Enclosing the natural occupation numbers of triplet Se₂

Se₂ has a bond of 2.19 Å along z. Ĥ is the Coulomb Hamiltonian of 12 electrons (56 more are frozen) in 8 orbitals: 7σg² 7σu² 8σg² 4πu⁴ 4πg² of Hartree–Fock (ROHF) in cc-pVTZ, and the virtual combination closest to the STO-3G space. Its rounded integrals define a finite-basis problem, not the continuum one. Energies are in mEh, with totals counted from E(ROHF) = −4799.782 Eh. The spin-averaged Fock levels are 7σg −985, 7σu −774, 8σg −464, 4πu −418, 4πg −184 and 8σu 209. Percentages are uncertified weights of vectors in excitations i → a of the ROHF determinant (only the largest are listed).

ψ is the lowest of 48 ³B₁g states (in D₂h), and n₁ ≥ … ≥ n₈ are the eigenvalues of its spin-summed one-electron density matrix. Given sharp floors L under its energy and β under the next level, bound them from the energies E and occupations of trial states φ: Ritz vectors in the Hartree–Fock determinant's Krylov spaces. Bounds are rounded outwards. Widths are taken from the printed bounds; other table entries, intermediate steps and diagnostics use unrounded values.

The margin (±) from Weyl's inequality is rounded up.

The second ³B₁g level (85% 4πu² → 4πg²), rounded down, is β = 203. A verified Cholesky factorization of Ĥ − β plus a rank-one term proves that only ψ lies below it (this step needs the whole matrix, and is not timed below). A converged Temple bound gives L ≈ −46.442. By Eckart, the angle between φ and ψ has sin²θ ≤ (E − L)/(β − L). Half of any orbital's occupation is a probability, sin²α, and no measurement separates two states by more than their angle, so α moves by at most θ. By min–max this holds for each n_k.

Krylov 4 lies 0.75622 above L, so θ ≤ arcsin √(0.75622/249.442) ≈ 0.05509. Its n₈ = 0.0511 has α = 0.1605, so ψ's lies between 2 sin²(0.1605 − θ) and 2 sin²(0.1605 + θ), in [0.022, 0.092]. Its n₅ = 1.9545 has α = 1.4194, so ψ's lies between 2 sin²(1.4194 − θ) and 2 sin²(1.4194 + θ), in [1.915, 1.982]. Weyl's inequality with the trace distance gives only n₈ = 0.0511 ± 0.111, which does not even prove it positive. The last column divides by the uncertified true n₈ = 0.0449.
φ | dimension | ms to find φ | E − L | θ ≤ | true θ (uncertified) | n₅ of φ | of ψ | n₈ of φ | of ψ | width/n₈
ROHF | 1 | <0.1 | 46.4 | 0.447 | 0.25 | 2 | [1.627, 2] | 0 | [0, 0.373] | 8.3
Krylov 2 | 2 | 0.5 | 7.36 | 0.173 | 0.12 | 1.9656 | [1.820, 2] | 0.0443 | [0, 0.201] | 4.5
Krylov 4 | 4 | 0.8 | 0.756 | 0.0551 | 0.050 | 1.9545 | [1.915, 1.982] | 0.0511 | [0.022, 0.092] | 1.6
Krylov 6 | 6 | 1 | 0.0583 | 0.0153 | 0.010 | 1.9595 | [1.950, 1.968] | 0.0451 | [0.036, 0.055] | 0.42
Krylov 8 | 8 | 1 | 0.000480 | 0.00139 | 0.00096 | 1.9583 | [1.9575, 1.9592] | 0.0449 | [0.0441, 0.0458] | 0.038

With Krylov 8's θ ≤ 0.00139:
occupation | φ's natural orbital | in φ | α | in ψ
n₁ | 96% 7σg | 1.9990 | 1.5486 | [1.99889, 1.99914]
n₂ | 100% 7σu | 1.9968 | 1.5308 | [1.99658, 1.99703]
n₃ | 96% 8σg | 1.9608 | 1.4303 | [1.9600, 1.9616]
n₄, n₅ | 100% 4πu | 1.9583 | 1.4259 | [1.9575, 1.9592]
n₆, n₇ | 100% 4πg | 1.0409 | 0.8059 | [1.0381, 1.0437]
n₈ | 100% 8σu | 0.0449 | 0.1504 | [0.0441, 0.0458]

Between 0.02 and 1.98, a common rule for choosing active orbitals, lie n₃ to n₈, and provably no others. Lowering L by 0.1 would widen n₈ to [0.033, 0.058], by 1 to [0.015, 0.090] and by 10 to [0, 0.233].

Varying Se–Se, with new orbitals, Krylov 8 gives:
Se–Se | E − L | β − L | θ ≤ | n₅ of φ | of ψ | n₈ of φ | of ψ
1.90 Å | 0.000134 | 380 | 0.000595 | 1.9796 (4πu) | [1.97936, 1.97985] | 0.0245 (8σu) | [0.02424, 0.02477]
2.19 Å | 0.000480 | 249 | 0.00139 | 1.9583 (4πu) | [1.9575, 1.9592] | 0.0449 (8σu) | [0.0441, 0.0458]
2.60 Å | 0.0130 | 137 | 0.00972 | 1.9043 (4πu) | [1.895, 1.913] | 0.0967 (8σu) | [0.088, 0.106]
3.00 Å | 0.151 | 79 | 0.0439 | 1.8073 (4πu) | [1.752, 1.856] | 0.2012 (8σu) | [0.151, 0.257]
3.50 Å | 1.48 | 48 | 0.177 | 1.5736 (8σg) | [1.256, 1.821] | 0.4434 (8σu) | [0.191, 0.765]

So n₈ rises at each step up to 3.00 Å.